When does a Dirac level dive? Critical couplings of the well 1/(√r + r)

In the continuum in three dimensions (ħ = c = 1, unit mass), the radial Dirac equations are G′ + κG/r = (1 + E − V)F and F′ − κF/r = (1 − E + V)G. Here V = −ζf, with f = 1/(√r + r). For κ = −1, 1 and −2, bound the ζ at which the lowest level reaches the lower continuum, E = −1. Errors are relative to that ζ.

Bounds are rounded outwards (lower ones down, upper ones up). Errors come from the printed numbers.

At E = −1, eliminating F leaves the form ∫[(G′ + κG/r)²/(ζf) + (2 − ζf)G²] dr, which is positive until the level dives. Completing the square with any y(r) gives ζ ≥ inf L, where L = (2 + y′ − 2κy/r)/((1 + y²)f). Setting the form to zero for a trial G, with averages in G², gives ζ ≤ (1 + √(1 + PK))/P, with P = ⟨f⟩ and K = ⟨(G′/G + κ/r)²/f⟩. From a simple start, and with coefficients from convex optimization, each step adds the term that does best and can be rounded and proved in interval arithmetic, with near ties going to the shorter formula. A few of the others, picked by rank, are compared with it, using unrounded and uncertified optima. The tables give L at a few radii, the lower bound's error, and the time to round and prove it. Errors are measured from the middle of a validated node count's interval.

Take κ = −1.
1. With y = 0.7, L = (2 + 1.4/r)/(1.49f) ≥ 3.78, tightest at r ≈ 0.33.
2. Adding ln(1 + 5r) removes 95% of the error. That gain would be 94% as large with r/(0.5 + r) and 43% with r/√(0.04 + r²). With y = 0.27 + 0.426 ln(1 + 5r), y′ + 2y/r = 0.54/r + 0.852 ln(1 + 5r)/r + 2.13/(1 + 5r) and L ≥ 4.263, tightest at r ≈ 0.13 and 0.71.
3. Adding e^(−20r) removes 54% of the error. That gain would be 77% as large with r/√(0.0025 + r²) and 18% with 1/(0.5 + r). With y = 0.263 + 0.424 ln(1 + 5r) − 0.104e^(−20r), y′ + 2y/r = 0.526/r + 0.848 ln(1 + 5r)/r + 2.12/(1 + 5r) + 0.208(10 − 1/r)e^(−20r) and L ≥ 4.278, tightest at r ≈ 0.049, 0.17 and 0.62.
4. Adding e^(−2r) removes 75% of the error. That gain would be 59% as large with √r and 13% with 1/(0.1 + r). With y = −0.045 + 0.5896 ln(1 + 5r) − 0.07e^(−20r) + 0.2924e^(−2r), y′ + 2y/r = −0.09/r + 0.5896(2 ln(1 + 5r)/r + 5/(1 + 5r)) + (1.4 − 0.14/r)e^(−20r) + 0.5848(1/r − 1)e^(−2r) and L ≥ 4.2875, tightest at r ≈ 0.075, 0.46 and 1.5.
A node count gives 4.29058 < ζ < 4.29059.
step | L(0.04) | L(0.16) | L(0.39) | L(0.82) | L(2) | error | time
1 | 5.96 | 4.04 | 3.81 | 4.29 | 6.19 | 12% | 10 ms
2 | 4.530 | 4.269 | 4.278 | 4.265 | 4.460 | 0.64% | 50 ms
3 | 4.282 | 4.279 | 4.283 | 4.285 | 4.495 | 0.29% | 0.1 s
4 | 4.3120 | 4.2886 | 4.2877 | 4.2895 | 4.2927 | 0.072% | 0.2 s
G = r e^(−2.8r) has P ≈ 0.976740 and K = ⟨2.8²/f⟩ ≈ 9.70514, so ζ ≤ 4.339 (1.1%). G = r^(3/2) e^(−5.5√r) has P ≈ 0.980138 and K = ⟨(0.5/r − 2.75/√r)²/f⟩ = 1331/140 ≈ 9.50714, so ζ ≤ 4.2976 (0.16%).

Take κ = 1.
1. With y = −0.7, L = (2 + 1.4/r)/(1.49f) ≥ 3.78, tightest at r ≈ 0.33.
2. Adding r/(0.2 + r) removes 87% of the error. That gain would be 98% as large with ln(1 + 20r). With y = −2.4 + 2.76r/(0.2 + r), y′ − 2y/r = 4.8/r − 13.8(1 + 10r)/(1 + 5r)² and L ≥ 4.9, tightest at r ≈ 0.12 and 0.63.
3. Adding r e^(−2r) removes 59% of the error. That gain would be 84% as large with r/(0.01 + r²). With y = −2.3 + 3r/(0.2 + r) − 1.2r e^(−2r), y′ − 2y/r = 4.6/r − 15(1 + 10r)/(1 + 5r)² + 1.2(1 + 2r)e^(−2r) and L ≥ 5, tightest at r ≈ 0.16 and 1.1.
A node count gives 5.06818 < ζ < 5.06819.
step | L(0.03) | L(0.13) | L(0.33) | L(0.74) | L(2) | error | time
1 | 6.64 | 4.20 | 3.79 | 4.18 | 6.19 | 25% | 10 ms
2 | 5.84 | 4.91 | 5.00 | 4.93 | 6.76 | 3.3% | 90 ms
3 | 6.036 | 5.010 | 5.009 | 5.006 | 5.378 | 1.3% | 0.1 s
G = r² e^(−4.1r) has P ≈ 0.814726 and K = ⟨(3/r − 4.1)²/f⟩ ≈ 12.0256, so ζ ≤ 5.27 (4.0%). G = r² e^(−6.2√r) has P ≈ 0.813497 and K = ⟨(3/r − 3.1/√r)²/f⟩ = 339233/31500 ≈ 10.7693, so ζ ≤ 5.0698 (0.032%).

Take κ = −2.
1. With y = 0.7, L = (2 + 2.8/r)/(1.49f) ≥ 6.14, tightest at r ≈ 0.56.
2. Adding ln(1 + 2r) removes 96% of the error. That gain would be 98% as large with 1/(1 + r). With y = 0.34 + 0.508 ln(1 + 2r), y′ + 4y/r = 1.36/r + 1.016(2 ln(1 + 2r)/r + 1/(1 + 2r)) and L ≥ 6.564, tightest at r ≈ 0.41 and 1.2.
3. Adding r/√(0.04 + r²) removes 77% of the error. That gain would be 89% as large with e^(−10r). With y = 0.22 + 0.496 ln(1 + 2r) + 0.128r/√(0.04 + r²), y′ + 4y/r = 0.88/r + 0.992(2 ln(1 + 2r)/r + 1/(1 + 2r)) + 3.2(1 + 20r²)/(1 + 25r²)^(3/2) and L ≥ 6.5782, tightest at r ≈ 0.15, 0.37 and 0.93.
A node count gives 6.58243 < ζ < 6.58244.
step | L(0.1) | L(0.33) | L(0.63) | L(1.1) | L(2) | error | time
1 | 8.38 | 6.36 | 6.16 | 6.56 | 7.79 | 6.7% | 10 ms
2 | 7.065 | 6.568 | 6.569 | 6.565 | 6.593 | 0.28% | 60 ms
3 | 6.5968 | 6.5784 | 6.5793 | 6.5793 | 6.6296 | 0.064% | 0.2 s
G = r² e^(−3.3r) has P ≈ 0.698374 and K = ⟨3.3²/f⟩ ≈ 17.4949, so ζ ≤ 6.638 (0.84%). G = r^(5/2) e^(−6.8√r) has P ≈ 0.695612 and K = ⟨(0.5/r − 3.4/√r)²/f⟩ = 1051093/61875 ≈ 16.9874, so ζ ≤ 6.5842 (0.027%).

The local and trial bounds alone prove that κ = −1 dives before κ = 1, and prove that κ = 1 dives before κ = −2.